A lower bound worked in full for AlS₂ with S1–Al–S2 at 105°, (3e, 3o)

The model geometry is linear, with these bond lengths in Å: each Al–S 2.07. From there the angle S1–Al–S2 is set to 105°. H is the Coulomb Hamiltonian of 3 electrons in the 3 natural orbitals of a ²A₂ CASSCF/def2-SVP solution, with 21 inner orbitals (10 a₁, 1 a₂, 2 b₁, 8 b₂) kept full.

Orbitals (C2v labels; main atomic weights):
1 (b₁): π(Al–S); S 3p 69%, Al 3p 30%
2 (a₂): nonbonding π; S 3p 99%
3 (b₁): π*(Al–S); Al 3p 68%, S 3p 31%

With E_pq = Σ_σ a†_pσ a_qσ, and leaving out the constant energy of the nuclei and inner orbitals, H = Σ h_pq E_pq + ½ Σ (pq|rs)(E_pq E_rs − δ_qr E_ps). The integrals below, rounded to whole millihartrees (mEh), define this finite model, whose lower bounds say nothing about the continuum. Those not related to them by permutation symmetry are zero.
h₁₁ = −866, h₂₂ = −837, h₃₃ = −590, h₁₃ = 45
(11|11) = 280, (22|22) = 316, (33|33) = 268, (11|22) = 289, (11|33) = 259, (22|33) = 253
(12|12) = 117, (13|13) = 48, (23|23) = 55
(11|13) = −19, (12|23) = −75, (13|22) = −49, (13|33) = 8

Enclose its lowest doublet energy E by a trial state and a certificate short enough to check.

Energy bounds are rounded outwards (lower ones down, upper ones up), and floors on eigenvalues and the certificate's constant are rounded down. Gaps come from the printed energies.

The determinant Φ with occupations |210⟩ has E₀ = 2h₁₁ + h₂₂ + (11|11) + 2(11|22) − (12|12) = −1828. These orthogonal functions have its spin:
E₂₁E₃₂Φ, with squared norm 2 and coupling to Φ −h₁₃ − (11|13) + 2(12|23) − (13|22) = −127
E₃₁²Φ/2, with coupling to Φ (13|13) = 48, lies −2h₁₁ + 2h₃₃ − (11|11) + (33|33) − 2(11|22) + 2(22|33) + (12|12) − (23|23) = 530 above it
On Φ and these, H − E₀ has the lower triangle [0; −127, 803; 48, 71, 530]. The coefficients 1, 0.16, −0.11 give E ≤ −1828 − 26.7294/1.0633 ≤ −1853.13. Full CI, which is numerically exact, gives E ≤ −1857.712, so the correlation energy E₀ − E is 29.712 mEh.

On 3 electrons, H is a sum over pairs of K = (h + h′)/2 + v, where h and h′ act on the pair's two electrons and v is their repulsion. A doublet has on average 1.5 singlet and 1.5 triplet pairs. Each costs at least K's lowest eigenvalue for its spin (the D condition). The normalized pair 11 has 2×(−866)/2 + 280 = −586.0, and 12 has (−866 − 837)/2 + 289 ± 117. Here are K's blocks, as rounded lower triangles, each with a floor on its eigenvalues that was proved by exact elimination.
Singlet 11, 13, 22, 33: [−586.0; 4.9, −421.0; 117.0, −106.1, −521.0; 48.0, 43.1, 55.0, −322.0] ≥ −694.2
Singlet 12, 23: [−445.5; −101.5, −405.5] ≥ −529.0
Triplet 12, 23: [−679.5; −48.5, −515.5] ≥ −692.8
Triplet 13: −517.0
So E ≥ −1.5×694.2 − 1.5×692.8 = −2080.5, a gap of 750% of the correlation energy.

Holes give the Q condition. The full shell has the Fock elements F₁₁ = −866 + 280 + 2×289 − 117 + 2×259 − 48 = 345, F₂₂ = −837 + 316 + 2×289 − 117 + 2×253 − 55 = 391, F₃₃ = −590 + 268 + 2×259 − 48 + 2×253 − 55 = 599 and F₁₃ = 11, and the energy tr(h + F) = −958. Its 3 holes have −F for h and the same repulsion, and form 1.5 singlet and 1.5 triplet pairs.
Singlet 11, 13, 22, 33: [−65.0; −34.6, −165.0; 117.0, −106.1, −75.0; 48.0, 3.5, 55.0, −331.0] ≥ −348.6
Singlet 12, 23: [38.0; −129.5, −187.0] ≥ −246.1
Triplet 12, 23: [−196.0; −20.5, −297.0] ≥ −301.1
Triplet 13: −261.0
So E ≥ −958 − 1.5×348.6 − 1.5×301.1 ≥ −1932.6, a gap of 252%.

Subtracting squares first does better. Let γ_pq = ⟨E_pq⟩ and Γ_pq,rs = Σ_στ ⟨a†_pσ a†_qτ a_sτ a_rσ⟩ = Γ_qp,sr = Γ_rs,pq in a real state, so that ⟨H⟩ = Σ h_pq γ_pq + ½ Σ (pr|qs) Γ_pq,rs. ‖B‖² is ⟨B†B⟩ summed over any spin components, and P†_pq = a†_p↑a†_q↓ + a†_q↑a†_p↓ (one term if p = q).
s₁ = ‖P†₁₂ − 0.3P†₂₃‖² = 2.18 − γ₁₁ − 1.09γ₂₂ − 0.09γ₃₃ + 0.6γ₁₃ + Γ₁₂,₁₂ + Γ₁₂,₂₁ + 0.09Γ₂₃,₂₃ + 0.09Γ₂₃,₃₂ − 0.6Γ₁₂,₂₃ − 0.6Γ₁₂,₃₂
s₂ = ‖P†₁₁ + 0.46P†₂₂ + 0.15P†₃₃‖² = 1.2341 − γ₁₁ − 0.2116γ₂₂ − 0.0225γ₃₃ + 0.5Γ₁₁,₁₁ + 0.1058Γ₂₂,₂₂ + 0.01125Γ₃₃,₃₃ + 0.46Γ₁₁,₂₂ + 0.15Γ₁₁,₃₃ + 0.069Γ₂₂,₃₃
s₃ = ‖E₂₃ − 0.91E₁₂ − 0.31E₂₁ + 0.27E₃₂‖² = 0.0961γ₁₁ + 0.901γ₂₂ + γ₃₃ − 0.62γ₁₃ + 0.9242Γ₁₂,₂₁ + 1.0729Γ₂₃,₃₂ + 0.5642Γ₁₁,₂₂ − 1.1114Γ₁₂,₂₃ − 1.9874Γ₁₃,₂₂ + 0.54Γ₂₂,₃₃
s₄ = ‖P†₂₂ − 0.45P†₁₁ − 0.07P†₃₃‖² = 1.2074 − 0.2025γ₁₁ − γ₂₂ − 0.0049γ₃₃ + 0.10125Γ₁₁,₁₁ + 0.5Γ₂₂,₂₂ + 0.00245Γ₃₃,₃₃ − 0.45Γ₁₁,₂₂ + 0.0315Γ₁₁,₃₃ − 0.07Γ₂₂,₃₃
s₅ = ‖E₁₂ + 0.9E₂₃ − 0.3E₃₂ − 0.28E₂₁‖² = 0.0784γ₁₁ + 1.09γ₂₂ + 0.81γ₃₃ − 0.504γ₁₃ + 1.0784Γ₁₂,₂₁ + 0.9Γ₂₃,₃₂ − 0.56Γ₁₁,₂₂ − 1.104Γ₁₂,₂₃ + 1.968Γ₁₃,₂₂ − 0.54Γ₂₂,₃₃

In ⟨H⟩ − 81.1s₁ − 192.8s₂ − 82.8s₃ − 33.3s₄ − 7s₅, these coefficients change:
constant: −2.18×81.1 − 1.2341×192.8 − 1.2074×33.3 ≥ −454.94
γ₁₁: −866 + 81.1 + 192.8 − 0.0961×82.8 + 0.2025×33.3 − 0.0784×7 ≈ −593.86
γ₂₂: −837 + 1.09×81.1 + 0.2116×192.8 − 0.901×82.8 + 33.3 − 1.09×7 ≈ −756.74
γ₃₃: −590 + 0.09×81.1 + 0.0225×192.8 − 82.8 + 0.0049×33.3 − 0.81×7 ≈ −666.67
γ₁₃: 90 − 0.6×81.1 + 0.62×82.8 + 0.504×7 ≈ 96.2
Γ₁₁,₁₁: 140 − 0.5×192.8 − 0.10125×33.3 ≈ 40.23
Γ₁₂,₁₂: 289 − 81.1 = 207.9
Γ₁₂,₂₁: 117 − 81.1 − 0.9242×82.8 − 1.0784×7 ≈ −48.17
Γ₂₂,₂₂: 158 − 0.1058×192.8 − 0.5×33.3 ≈ 120.95
Γ₂₃,₂₃: 253 − 0.09×81.1 ≈ 245.7
Γ₂₃,₃₂: 55 − 0.09×81.1 − 1.0729×82.8 − 0.9×7 ≈ −47.44
Γ₃₃,₃₃: 134 − 0.01125×192.8 − 0.00245×33.3 ≈ 131.75
Γ₁₁,₂₂: 117 − 0.46×192.8 − 0.5642×82.8 + 0.45×33.3 + 0.56×7 ≈ 0.5
Γ₁₁,₃₃: 48 − 0.15×192.8 − 0.0315×33.3 ≈ 18.03
Γ₁₂,₂₃: −150 + 0.6×81.1 + 1.1114×82.8 + 1.104×7 ≈ −1.59
Γ₁₂,₃₂: −98 + 0.6×81.1 = −49.34
Γ₁₃,₂₂: −150 + 1.9874×82.8 − 1.968×7 ≈ 0.78
Γ₂₂,₃₃: 55 − 0.069×192.8 − 0.54×82.8 + 0.07×33.3 + 0.54×7 ≈ 3.1
Sharing each, unrounded, among its equal moments gives new integrals, and a new K.
Singlet 11, 13, 22, 33: [−513.41; 7.14, −323.27; 0.50, 0.55, −514.83; 18.03, 45.33, 3.10, −403.17] ≥ −516.29
Singlet 12, 23: [−515.57; −1.41, −513.44] ≥ −516.28
Triplet 12, 23: [−419.23; −0.18, −418.57] ≥ −419.28
Triplet 13: at least −419.27
So E ≥ −454.94 − 1.5×516.29 − 1.5×419.28 ≥ −1858.30, a gap of 2.0%, and with the short trial state −1858.30 ≤ E ≤ −1853.13.

What each square buys, with the weights optimized afresh each time:
square | E ≥ with those up to it | E ≥ with all but it
s₁ | −1954.3 | −1915.7
s₂ | −1897.8 | −1923.1
s₃ | −1865.6 | −1897.8
s₄ | −1858.4 | −1865.4
s₅ | −1858.3 | −1858.4

A semidefinite program over all squares of aa, a†a† and a†a (DQG) certifies −1858.159 (a gap of 1.5%, in 0.01 s). Adding T1 and T2′, the sums of two squares of cubic operators whose three-electron terms cancel, gives −1857.713 (exact but for rounding).